How many s, p, d and f electrons does Kr¹⁶⁺ have?

Kr¹⁶⁺ (calcium-like krypton) has 20 electrons and a fixed nucleus, with H = Σᵢ(−½∇ᵢ² − 36/rᵢ) + W (continuum, nonrelativistic, atomic units), where W sums 1/rᵢⱼ over 190 pairs. Let n count the electrons with orbital angular momentum l. Bound ⟨n⟩ in an exact ground state, of energy E.

Bounds are rounded outwards (lower ones down, upper ones up). The gap and percentages come from the printed numbers.

The Hartree–Fock determinant [Ar] 3d² ³F gives E ≤ −2622.6. So for any number t, a lower bound L on H + tn gives, in the ground state, t⟨n⟩ ≥ L − E ≥ L + 2622.6. Smearing the 20 electrons to Gaussians of width s lowers their repulsion, and their difference from a screening charge (charges q shaped like exp(−r²/a²)) has a positive Coulomb energy. Dropping that square gives Onsager's inequality W ≥ Σᵢu(rᵢ) − D, with u(r) = maxₛ[Σq erf(r/√(a² + s²))/r − 1/(√(2π)s)] and D = ΣΣqq′/√(π(a² + a′²)). That leaves independent electrons, whose lowest levels we add up. At t = 0, (q, a) = (1.7, 0.042), (5.7, 0.12), (5.5, 0.29), (7, 0.49) gives D ≤ 644.54 (the unrounded sum of self-energies near 27.5, 108, 41.6, 39.9 and cross terms near 86.0, 36.0, 27.3, 113, 89.2, 76.3). At a few radii, with one term for each Gaussian and the smeared electron's self-energy last, adding the terms as rounded:

r | best s | u(r) | screened charge 36 − ru
0.02 | 0.029 | 36 + 52 + 21 + 16 − 14 = 111 | 33.8
0.05 | 0.037 | 27.0 + 48.6 + 21.0 + 16.0 − 10.8 = 101.8 | 30.9
0.1 | 0.054 | 16.3 + 40.9 + 20.3 + 15.8 − 7.4 = 85.9 | 27.4
0.2 | 0.090 | 8.5 + 26.8 + 17.8 + 15.0 − 4.4 = 63.7 | 23.3
0.5 | 0.20 | 3.40 + 11.37 + 10.51 + 11.46 − 1.99 = 34.75 | 18.6
1 | 0.44 | 1.70 + 5.69 + 5.46 + 6.78 − 0.91 = 18.72 | 17.3

Lower bounds on the filled levels of −½∇² − 36/r + u are 1s² −543.81, 2s² −91.36, 2p⁶ −85.69, 3s² −28.61, 3p⁶ −26.51, 3d² −22.86, so E ≥ −2046.48 − 644.54 ≥ −2691.1. That gap, 68.5 or 2.6% of the upper bound's size, gets divided by t, so t can't be small, while a large t distorts the atom.

The term tn shifts every level of one l by t, so t > 0 bounds the count from below and t < 0 from above. Each time the screening is refitted and the levels are refilled. An l that the determinant leaves empty is only lowered. The table has the best t tried from a round series, and, if that gives information, a smaller and a larger one.

l | t | L | count
s | 30 | −2559.5 | ≥ 2.1
s | 70 | −2401.0 | ≥ 3.1
s | 150 | −2240.9 | ≥ 2.5
s | −10 | −2751.5 | ≤ 12.9
s | −20 | −2831.2 | ≤ 10.5
s | −50 | −3220.0 | ≤ 12.0
p | 30 | −2488.6 | ≥ 4.4
p | 70 | −2260.4 | ≥ 5.1
p | 150 | −2211.2 | ≥ 2.7
p | −30 | −3115.2 | ≤ 16.5
p | −70 | −3755.2 | ≤ 16.2
p | −150 | −5166.9 | ≤ 17.0
d | 5000 | −2671.2 | ≥ −0.1 (no information)
d | −30 | −2956.6 | ≤ 11.2
d | −70 | −3356.6 | ≤ 10.5
d | −150 | −4674.4 | ≤ 13.7
f | −10 | −2691.0 | ≤ 6.9
f | −20 | −2713.8 | ≤ 4.6
f | −50 | −3010.8 | ≤ 7.8

With the s levels raised by 70, (q, a) = (1.6, 0.043), (4.4, 0.11), (6.5, 0.28), (7.5, 0.48) gives D ≤ 619.58 and, per electron, the lower bounds 1s² −478.00, 2p⁶ −87.75, 3p⁶ −26.73, 3d⁶ −23.09, so H + tn ≥ −1781.42 − 619.58 ≥ −2401.0. Compared with t = 0, the filling has 4 more in 3d, with 2 fewer in 2s and 2 fewer in 3s. Hence the s count is ≥ (−2401.0 + 2622.6)/70 ≥ 3.1.

With the p levels raised by 70, (q, a) = (1.7, 0.043), (4.2, 0.13), (6.8, 0.28), (7.2, 0.47) gives D ≤ 600.33 and, per electron, the lower bounds 1s² −552.39, 2s² −94.09, 3s² −28.96, 3d¹⁰ −23.20, 2p⁴ −19.29, so H + tn ≥ −1660.04 − 600.33 ≥ −2260.4. Compared with t = 0, the filling has 8 more in 3d, with 2 fewer in 2p and 6 fewer in 3p. Hence the p count is ≥ (−2260.4 + 2622.6)/70 ≥ 5.1.

With the d levels lowered by 70, (q, a) = (1.7, 0.042), (4.6, 0.12), (7.4, 0.25), (6.2, 0.49) gives D ≤ 662.48 and, per electron, the lower bounds 1s² −543.50, 3d¹⁰ −92.08, 2s² −89.97, 2p⁶ −84.39, so H + tn ≥ −2694.08 − 662.48 ≥ −3356.6. Compared with t = 0, the filling has 8 more in 3d, with 2 fewer in 3s and 6 fewer in 3p. Hence the d count is ≤ (−3356.6 + 2622.6)/(−70) ≤ 10.5.

Taking the best rows, and that each count lies between 0 and 20:

l | determinant | certified
s | 2 + 2 + 2 | 3.1 to 10.5
p | 6 + 6 | 5.1 to 16.2
d | 2 | 0.0 to 10.5
f | 0 | 0.0 to 4.6

The lower bounds account for 8.2 of the 20 electrons, or 41%. The table shows a positive mean count for s and p, and leaves that open for d and f.